A Jastrow factor for the transverse-field Ising model on a graph of eight sites and nine bonds

Each site has a spin ½ with Pauli matrices X, Y, Z, and a string is a product of these. Enclose the lowest eigenvalue E₀ of
  (a) H = −Z₁Z₂ − Z₁Z₃ − Z₂Z₄ − Z₃Z₄ − Z₄Z₅ + Z₅Z₆ + Z₅Z₇ − 3Z₆Z₈ − 3Z₇Z₈ − 2X₁ − 3X₂ − 3X₃ − 4X₄ − 3X₅ − 4X₆ − 4X₇ − 4X₈
  (b) H = −Z₁Z₂ − Z₁Z₃ − 2Z₂Z₄ − 2Z₃Z₄ − 2Z₄Z₅ − 3Z₅Z₆ − 2Z₅Z₇ − 2Z₆Z₈ − Z₇Z₈ − X₁ − 2X₂ − 2X₃ − X₄ − 2X₅ − X₆ − 2X₇ − X₈

Bounds are rounded outwards (lower ones down, upper ones up). Percentages come from the rounded numbers as printed.

(a) Call a bond broken if its ZZ term is positive, and let ψ be the product of a factor x for each broken bond. No off-diagonal element of H is positive, so the least value of Hψ/ψ is a lower bound (Barta). Flipping a spin multiplies ψ by x for each of its bonds that breaks, and by 1/x for each that heals. Divide the size of each ZZ coupling into shares for its first and second site. Then Hψ/ψ is a sum over sites of a field term, the coefficient of X times those factors, and a bond term, the shares of the broken bonds minus those of the others. Each site can be minimized separately. Take
bond | x | shares of its two sites
1–2 | 4/5 | 1/2, 1/2
1–3 | 4/5 | 1/2, 1/2
2–4 | 7/8 | 1/2, 1/2
3–4 | 7/8 | 1/2, 1/2
4–5 | 7/8 | 3/4, 1/4
5–6 | 6/7 | 1/2, 1/2
5–7 | 6/7 | 1/2, 1/2
6–8 | 3/4 | 3/2, 3/2
7–8 | 3/4 | 3/2, 3/2
Each line names a site's bonds, and gives its field term plus its bond term for every pattern, in binary order with 1 for broken (00, 01, 10, 11 for two bonds):
  site 1 (1–2, 1–3), x = (4/5, 4/5), shares (1/2, 1/2): −32/25 − 1, −2, −2, −25/8 + 1; least −57/25
  sites 2 (1–2, 2–4) and 3 (1–3, 3–4), x = (4/5, 7/8), shares (1/2, 1/2): −21/10 − 1, −96/35, −105/32, −30/7 + 1; least −23/7
  site 4 (2–4, 3–4, 4–5), x = (7/8, 7/8, 7/8), shares (1/2, 1/2, 3/4): −343/128 − 7/4, −7/2 − 1/4, −7/2 − 3/4, −32/7 + 3/4, −7/2 − 3/4, −32/7 + 3/4, −32/7 + 1/4, −2048/343 + 7/4; least −567/128
  site 5 (4–5, 5–6, 5–7), x = (7/8, 6/7, 6/7), shares (1/4, 1/2, 1/2): −27/14 − 5/4, −21/8 − 1/4, −21/8 − 1/4, −343/96 + 3/4, −864/343 − 3/4, −24/7 + 1/4, −24/7 + 1/4, −14/3 + 5/4; least −41/12
  sites 6 (5–6, 6–8) and 7 (5–7, 7–8), x = (6/7, 3/4), shares (1/2, 3/2): −18/7 − 2, −32/7 + 1, −7/2 − 1, −56/9 + 2; least −32/7
  site 8 (6–8, 7–8), x = (3/4, 3/4), shares (3/2, 3/2): −9/4 − 3, −4, −4, −64/9 + 3; least −21/4
So E₀ ≥ −57/25 − 23/7 − 23/7 − 567/128 − 41/12 − 32/7 − 32/7 − 21/4 ≥ −31.0907.

For an upper bound, take these blocks side by side (unnormalized, with Z = 1 on ↑):
  5|↑↑⟩ + 4|↑↓⟩ + 4|↓↑⟩ + 5|↓↓⟩ on sites 1 and 2, with ⟨X₁⟩ = ⟨X₂⟩ = 40/41, ⟨Z₁⟩ = ⟨Z₂⟩ = 0, ⟨Z₁Z₂⟩ = 9/41
  5|↑↑↑⟩ + 4|↑↑↓⟩ + 4|↑↓↑⟩ + 4|↑↓↓⟩ + 4|↓↑↑⟩ + 4|↓↑↓⟩ + 4|↓↓↑⟩ + 5|↓↓↓⟩ on sites 3, 4 and 5, with ⟨X₃⟩ = ⟨X₄⟩ = ⟨X₅⟩ = 72/73, ⟨Z₃⟩ = ⟨Z₄⟩ = ⟨Z₅⟩ = 0, ⟨Z₃Z₄⟩ = ⟨Z₄Z₅⟩ = 9/73
  6|↑↑↑⟩ + 3|↑↑↓⟩ + 4|↑↓↑⟩ + 4|↑↓↓⟩ + 4|↓↑↑⟩ + 4|↓↑↓⟩ + 3|↓↓↑⟩ + 6|↓↓↓⟩ on sites 6, 7 and 8, with ⟨X₆⟩ = ⟨X₇⟩ = 72/77, ⟨Z₆⟩ = ⟨Z₇⟩ = 0, ⟨X₈⟩ = 68/77, ⟨Z₆Z₈⟩ = ⟨Z₇Z₈⟩ = 27/77
A term's mean is the product of its parts' means in the blocks. This gives ⟨H⟩ = −9/41 − 9/73 − 9/73 − 3·(27/77) − 3·(27/77) − 2·(40/41) − 3·(40/41) − 3·(72/73) − 4·(72/73) − 3·(72/73) − 4·(72/77) − 4·(72/77) − 4·(68/77) ≤ −28.3240.

Hence −31.0907 ≤ E₀ ≤ −28.3240, a gap of 9.8% of the trial energy's depth below the spectrum's mean (at 0). Numerically (uncertified) E₀ ≈ −28.7563, so the lower bound has 84% of the slack.

(b) Take
bond | x | shares of its two sites
1–2 | 2/3 | 1/2, 1/2
1–3 | 2/3 | 1/2, 1/2
2–4 | 3/5 | 3/2, 1/2
3–4 | 3/5 | 3/2, 1/2
4–5 | 2/3 | 1, 1
5–6 | 3/5 | 2, 1
5–7 | 2/3 | 1/2, 3/2
6–8 | 1/2 | 3/4, 5/4
7–8 | 3/5 | 3/4, 1/4
The site terms are
  site 1 (1–2, 1–3), x = (2/3, 2/3), shares (1/2, 1/2): −4/9 − 1, −1, −1, −9/4 + 1; least −13/9
  sites 2 (1–2, 2–4) and 3 (1–3, 3–4), x = (2/3, 3/5), shares (1/2, 3/2): −4/5 − 2, −20/9 + 1, −9/5 − 1, −5 + 2; least −3
  site 4 (2–4, 3–4, 4–5), x = (3/5, 3/5, 2/3), shares (1/2, 1/2, 1): −6/25 − 2, −27/50, −2/3 − 1, −3/2 + 1, −2/3 − 1, −3/2 + 1, −50/27, −25/6 + 2; least −56/25
  site 5 (4–5, 5–6, 5–7), x = (2/3, 3/5, 2/3), shares (1, 2, 1/2): −8/15 − 7/2, −6/5 − 5/2, −40/27 + 1/2, −10/3 + 3/2, −6/5 − 3/2, −27/10 − 1/2, −10/3 + 5/2, −15/2 + 7/2; least −121/30
  site 6 (5–6, 6–8), x = (3/5, 1/2), shares (1, 3/4): −3/10 − 7/4, −6/5 − 1/4, −5/6 + 1/4, −10/3 + 7/4; least −41/20
  site 7 (5–7, 7–8), x = (2/3, 3/5), shares (3/2, 3/4): −4/5 − 9/4, −20/9 − 3/4, −9/5 + 3/4, −5 + 9/4; least −61/20
  site 8 (6–8, 7–8), x = (1/2, 3/5), shares (5/4, 1/4): −3/10 − 3/2, −5/6 − 1, −6/5 + 1, −10/3 + 3/2; least −11/6
So E₀ ≥ −13/9 − 3 − 3 − 56/25 − 121/30 − 41/20 − 61/20 − 11/6 = −9293/450 ≥ −20.6512.

For an upper bound, take these blocks side by side:
  6|↑↑⟩ + 2|↑↓⟩ + 2|↓↑⟩ + |↓↓⟩ on sites 1 and 2, with ⟨X₁⟩ = ⟨X₂⟩ = 28/45, ⟨Z₁⟩ = ⟨Z₂⟩ = 7/9, ⟨Z₁Z₂⟩ = 29/45
  3|↑↑⟩ + |↓↑⟩ on sites 3 and 4, with ⟨X₃⟩ = 3/5, ⟨Z₃⟩ = ⟨Z₃Z₄⟩ = 4/5, ⟨X₄⟩ = 0, ⟨Z₄⟩ = 1
  7|↑↑⟩ + |↑↓⟩ + |↓↑⟩ on sites 5 and 6, with ⟨X₅⟩ = ⟨X₆⟩ = 14/51, ⟨Z₅⟩ = ⟨Z₆⟩ = 49/51, ⟨Z₅Z₆⟩ = 47/51
  6|↑↑⟩ + |↑↓⟩ + 2|↓↑⟩ on sites 7 and 8, with ⟨X₇⟩ = 24/41, ⟨Z₇⟩ = 33/41, ⟨X₈⟩ = 12/41, ⟨Z₈⟩ = 39/41, ⟨Z₇Z₈⟩ = 31/41
This gives ⟨H⟩ = −29/45 − (7/9)·(4/5) − 2·(7/9) − 2·(4/5) − 2·(49/51) − 3·(47/51) − 2·(49/51)·(33/41) − 2·(49/51)·(39/41) − 31/41 − 28/45 − 2·(28/45) − 2·(3/5) − 2·(14/51) − 14/51 − 2·(24/41) − 12/41 ≤ −18.5926.

Hence −20.6512 ≤ E₀ ≤ −18.5926, a gap of 11% of the trial energy's depth below the spectrum's mean (at 0). Numerically E₀ ≈ −18.8413, so the lower bound has 88% of the slack.